Frustration among ten commuting Pauli strings on six qubits

Each site has a spin ½ with Pauli matrices X, Y, Z, and a string is a product of these. Using the relations among its commuting terms, find the lowest eigenvalue E₀ of
  (a) H = 2Z₁Z₂ − 2Z₁Z₃ − Z₂Z₃ − Z₄Z₅ − Z₃Z₄X₆ + Z₃Z₅X₆ − Y₄Y₅Z₆ − 2X₁Y₂X₃Z₆ − Y₁Y₂Y₃Z₆ − Z₃X₄Y₅Y₆
  (b) H = 2X₁Z₃ + 3X₂Z₃ − 2Z₄X₅ − 3X₁Z₄X₆ − 3X₂Z₄X₆ + 2Z₃Z₄X₆ − Y₄Y₅Z₆ + 3X₄Z₅Z₆ − 2Y₁Y₂X₃Z₆ − 3X₁Y₄Z₅Y₆
  (c) H = −3Z₁Z₂ − 5Z₁X₃ − 2Z₂X₃ − 5Z₄X₅ − 3Z₂Z₄Z₆ − 3Z₂X₅Z₆ − 4X₄Z₅X₆ − 5Y₄Y₅X₆ + 4Z₁Z₂Z₄X₅ − 5X₃X₄Y₅Y₆
  (d) H = −4Y₁Z₂ − 4Y₁X₃ − 4Z₂X₃ + 4Y₁Z₄Z₆ + 3Y₁Z₅Z₆ + 2Z₂Z₄Z₆ + 5Z₂Z₅Z₆ − 3X₃Z₄Z₆ + 5X₃Z₅Z₆ − 3Z₁Y₂Y₃Y₆

(a) Give each string the sign that H favours: g₁ = −Z₁Z₂, g₂ = Z₁Z₃, g₃ = Z₂Z₃, g₄ = Z₄Z₅, g₅ = Z₃Z₄X₆, g₆ = −Z₃Z₅X₆, g₇ = Y₄Y₅Z₆, g₈ = X₁Y₂X₃Z₆, g₉ = Y₁Y₂Y₃Z₆, g₁₀ = Z₃X₄Y₅Y₆. With the projectors uₖ = (1 − gₖ)/2,
  H = −13 + 4u₁ + 4u₂ + 2u₃ + 2u₄ + 2u₅ + 2u₆ + 2u₇ + 4u₈ + 2u₉ + 2u₁₀.

Where a product is −1, at least one factor is −1. Among the frustrated products are
  g₁g₂g₃ = (−Z₂Z₃)(Z₂Z₃) = −1, so u₁ + u₂ + u₃ ≥ 1
  g₂g₈g₉ = (−Y₁Y₂Y₃Z₆)(Y₁Y₂Y₃Z₆) = −1, so u₂ + u₈ + u₉ ≥ 1
  g₄g₅g₆ = (Z₃Z₅X₆)(−Z₃Z₅X₆) = −1, so u₄ + u₅ + u₆ ≥ 1
With weights 2, 2 and 2 they add up to 2u₁ + 4u₂ + 2u₃ + 2u₄ + 2u₅ + 2u₆ + 2u₈ + 2u₉ ≥ 6. No coefficient exceeds H's, so E₀ ≥ −13 + 6 = −7.

The strings g₁, g₂, g₄, g₅, g₇ and g₈ are independent, so some state has g₁ = g₂ = g₄ = g₇ = g₈ = 1, g₅ = −1. In it
  g₃ = −g₁g₂ = −1
  g₆ = −g₄g₅ = 1
  g₉ = −g₂g₈ = −1
  g₁₀ = −g₅g₇ = 1
It pays for g₃, g₅ and g₉, and has energy −13 + 2 + 2 + 2 = −7. The bounds meet, so E₀ = −7.

(b) Let g₁ = −X₁Z₃, g₂ = −X₂Z₃, g₃ = Z₄X₅, g₄ = X₁Z₄X₆, g₅ = X₂Z₄X₆, g₆ = −Z₃Z₄X₆, g₇ = Y₄Y₅Z₆, g₈ = −X₄Z₅Z₆, g₉ = Y₁Y₂X₃Z₆, g₁₀ = X₁Y₄Z₅Y₆. Then
  H = −24 + 4u₁ + 6u₂ + 4u₃ + 6u₄ + 6u₅ + 4u₆ + 2u₇ + 6u₈ + 4u₉ + 6u₁₀.

Among the frustrated products are
  g₃g₇g₈ = (X₄Z₅Z₆)(−X₄Z₅Z₆) = −1, so u₃ + u₇ + u₈ ≥ 1
  g₄g₈g₁₀ = (−X₁Y₄Z₅Y₆)(X₁Y₄Z₅Y₆) = −1, so u₄ + u₈ + u₁₀ ≥ 1
With weights 2 and 4 they add up to 2u₃ + 4u₄ + 2u₇ + 6u₈ + 4u₁₀ ≥ 6, so E₀ ≥ −24 + 6 = −18.

The strings g₁, g₂, g₃, g₄, g₇ and g₉ are independent, so some state has g₁ = g₂ = g₃ = g₄ = g₇ = g₉ = 1. In it
  g₅ = g₁g₂g₄ = 1
  g₆ = g₁g₄ = 1
  g₈ = −g₃g₇ = −1
  g₁₀ = g₃g₄g₇ = 1
It pays for g₈, and has energy −24 + 6 = −18. The bounds meet, so E₀ = −18.

(c) Let g₁ = Z₁Z₂, g₂ = Z₁X₃, g₃ = Z₂X₃, g₄ = Z₄X₅, g₅ = Z₂Z₄Z₆, g₆ = Z₂X₅Z₆, g₇ = X₄Z₅X₆, g₈ = Y₄Y₅X₆, g₉ = −Z₁Z₂Z₄X₅, g₁₀ = X₃X₄Y₅Y₆. Then
  H = −39 + 6u₁ + 10u₂ + 4u₃ + 10u₄ + 6u₅ + 6u₆ + 8u₇ + 10u₈ + 8u₉ + 10u₁₀.

Among the frustrated products are
  g₁g₄g₉ = (Z₁Z₂Z₄X₅)(−Z₁Z₂Z₄X₅) = −1, so u₁ + u₄ + u₉ ≥ 1
  g₂g₃g₄g₉ = (Z₁Z₂)(Z₄X₅)(−Z₁Z₂Z₄X₅) = (Z₁Z₂Z₄X₅)(−Z₁Z₂Z₄X₅) = −1, so u₂ + u₃ + u₄ + u₉ ≥ 1
With weights 6 and 2 they add up to 6u₁ + 2u₂ + 2u₃ + 8u₄ + 8u₉ ≥ 8, so E₀ ≥ −39 + 8 = −31.

The strings g₁, g₂, g₄, g₅ and g₇ are independent, so some state has g₁ = g₂ = g₄ = g₅ = g₇ = 1. In it
  g₃ = g₁g₂ = 1
  g₆ = g₄g₅ = 1
  g₈ = g₄g₇ = 1
  g₉ = −g₁g₄ = −1
  g₁₀ = g₁g₂g₄g₅g₇ = 1
It pays for g₉, and has energy −39 + 8 = −31. The bounds meet, so E₀ = −31.

(d) Let g₁ = Y₁Z₂, g₂ = Y₁X₃, g₃ = Z₂X₃, g₄ = −Y₁Z₄Z₆, g₅ = −Y₁Z₅Z₆, g₆ = −Z₂Z₄Z₆, g₇ = −Z₂Z₅Z₆, g₈ = X₃Z₄Z₆, g₉ = −X₃Z₅Z₆, g₁₀ = Z₁Y₂Y₃Y₆. Then
  H = −37 + 8u₁ + 8u₂ + 8u₃ + 8u₄ + 6u₅ + 4u₆ + 10u₇ + 6u₈ + 10u₉ + 6u₁₀.

Among the frustrated products are
  g₂g₄g₈ = (−X₃Z₄Z₆)(X₃Z₄Z₆) = −1, so u₂ + u₄ + u₈ ≥ 1
  g₃g₆g₈ = (−X₃Z₄Z₆)(X₃Z₄Z₆) = −1, so u₃ + u₆ + u₈ ≥ 1
With weights 2 and 4 they add up to 2u₂ + 4u₃ + 2u₄ + 4u₆ + 6u₈ ≥ 6, so E₀ ≥ −37 + 6 = −31.

The strings g₁, g₂, g₄, g₅ and g₁₀ are independent, so some state has g₁ = g₂ = g₄ = g₅ = g₁₀ = 1. In it
  g₃ = g₁g₂ = 1
  g₆ = g₁g₄ = 1
  g₇ = g₁g₅ = 1
  g₈ = −g₂g₄ = −1
  g₉ = g₂g₅ = 1
It pays for g₈, and has energy −37 + 6 = −31. The bounds meet, so E₀ = −31.